Grand potential of free fermions on the bilayer square lattice with two types of bond at T = 1

The infinite bilayer square lattice has sites A and B in each cell (r₁,r₂). With a bare letter meaning cell 0, the bonds of type 1 are the translates of A–A(1,0), A–A(0,1) and A–B; those of type 2 are the translates of B–B(1,0) and B–B(0,1). Spinless fermions hop with the one-particle matrix h, whose elements are −2 on type 1 and −1 on type 2, with site energies −1 on A and 1 on B measured from the chemical potential. With Boltzmann's constant 1, bound W = −T ln 2 − Ω, where Ω is the grand potential per site.

Bounds are rounded outwards (lower ones down, upper ones up), and the gaps between them come from the printed numbers.

Over h's eigenvalues ε, Ω = ⟨ε⟩/2 − T⟨ln 2cosh(ε/2T)⟩. So W is the mean of g(x) = ln cosh((1/2)√x) over the spectrum of x = h². As a sum of T ln(1 + x/ν²) over Matsubara frequencies ν, g has derivatives of alternating sign. The absolute entries of h map the site weights (2, 1) to (20, 9), at most 10 times as much, so x ≤ 100.

Summing the squares in a row of hᵏ gives the diagonal of h²ᵏ.
At A, h²: 5×2² + 1² = 21; h⁴: 21² + 4×8² + 4×6² + 8×4² = 969; h⁶: 4×98² + 66² + 53² + 4×28² + 12×24² + 4×14² + 4×12² + 4×8² + 4×2² = 57261; h⁸: 969² + 4×568² + 4×348² + 4×330² + 4×328² + 12×96² + 8×90² + 8×64² + 48² + 4×32² + 4×30² + 4×24² + 4×16² + 4×12² = 3801873.
At B, h²: 2² + 5×1² = 9; h⁴: 9² + 4×6² + 8×2² + 4×1² = 261; h⁶: 66² + 8×28² + 17² + 4×14² + 4×6² + 12×3² + 4×2² + 4×1² = 11973; h⁸: 4×330² + 261² + 4×124² + 8×90² + 4×66² + 4×56² + 48² + 4×30² + 4×24² + 12×12² + 4×6² + 12×4² + 4×1² = 670269.

For k = 0, 1, …, the moments mₖ = ⟨xᵏ⟩ begin 1, 15, 615, 34617, 2236071, 156325325, 11522155473, 882205020411. The means of (100 − x)xᵏ begin 85, 885, 26883, 1225629, 67281775, 4110377027.

A Gauss, Radau or Lobatto rule replaces the spectrum by a few weighted nodes with the same moments up to order K, fixing none, one or both ends of x's range as nodes. The others are the roots of a polynomial that is orthogonal under the weight which vanishes at those ends. The rule integrates a Hermite interpolant of g, whose remainder has one sign, so rules with a node at 0 give lower bounds and the others upper bounds.
K = 1: Lobatto gives (17/20) g(0) + (3/20) g(100), so W ≥ 0.646.
   Gauss gives g(15), so W ≤ 1.264.
K = 2: Radau gives (26/41) g(0) + (15/41) g(41), so W ≥ 0.918.
   Radau gives 0.9488 g(177/17) + (78/1523) g(100) ≈ 0.910 + 0.221, so W ≤ 1.131.
K = 3: Lobatto gives 0.55865 g(0) + 0.41846 g(8961/295) + 0.022888 g(100) ≈ 0 + 0.8648 + 0.0986, so W ≥ 0.963.
   Gauss, from the roots of 65x² − 4232x + 23505, gives 0.8322 g(6.132) + 0.1678 g(58.98) ≈ 0.521 + 0.528, so W ≤ 1.049.
K = 4: Radau, from the roots of 7835x² − 680645x + 9824832, gives 0.45127 g(0) + 0.44997 g(18.282) + 0.098755 g(68.59) ≈ 0 + 0.6563 + 0.3405, so W ≥ 0.996.
   Radau, from the roots of 7585x² − 405995x + 1828212, gives 0.7826 g(4.963) + 0.2065 g(48.56) + 0.01087 g(100) ≈ 0.409 + 0.577 + 0.047, so W ≤ 1.033.

Gaps are relative to the last row's midpoint, W ≈ 1.01, and some odd K are skipped.
K | W ≥ | W ≤ | gap/W
5 | 1.005 | 1.022 | 1.7%
6 | 1.0112 | 1.0188 | 0.75%
7 | 1.0128 | 1.0164 | 0.36%
8 | 1.0140 | 1.0158 | 0.18%
10 | 1.01462 | 1.01500 | 0.038%
12 | 1.014749 | 1.014840 | 0.0090%
14 | 1.014780 | 1.014802 | 0.0022%
16 | 1.0147872 | 1.0147927 | 0.00054%
18 | 1.0147891 | 1.0147905 | 0.00014%
19 | 1.01478937 | 1.01479005 | 6.7×10⁻⁵%
These rules and 20 exact moments took 0.2 s. The high-temperature series begins with about 1.875 − 3.203 + 12.02 − 58.92 ≈ −48.23, with growing terms. At K = 8, knowing only x ≤ 200 gives W ≤ 1.0161, and having no ceiling W ≤ 1.0164, which multiply the gap by 1.2 and 1.3.

Now reverse the hopping's sign on the B–B(1,0) bonds.
At A, h²: 5×2² + 1² = 21; h⁴: 21² + 4×8² + 2×6² + 8×4² + 2×2² = 905; h⁶: 2×98² + 2×90² + 53² + 50² + 12×24² + 2×14² + 8×12² + 4×8² + 4×6² + 2×2² = 49581.
At B, h²: 2² + 5×1² = 9; h⁴: 9² + 2×6² + 10×2² + 4×1² = 197; h⁶: 50² + 2×28² + 17² + 2×14² + 6×12² + 8×6² + 12×3² + 2×2² + 4×1² = 6021.
The moments become 1, 15, 551, 27801, 1670823, 111240045, …, first differing at m₂. With the same K for both models, it takes K = 5 to prove that this lowers Ω, by W ≥ 1.028 against the old bound, W ≤ 1.022.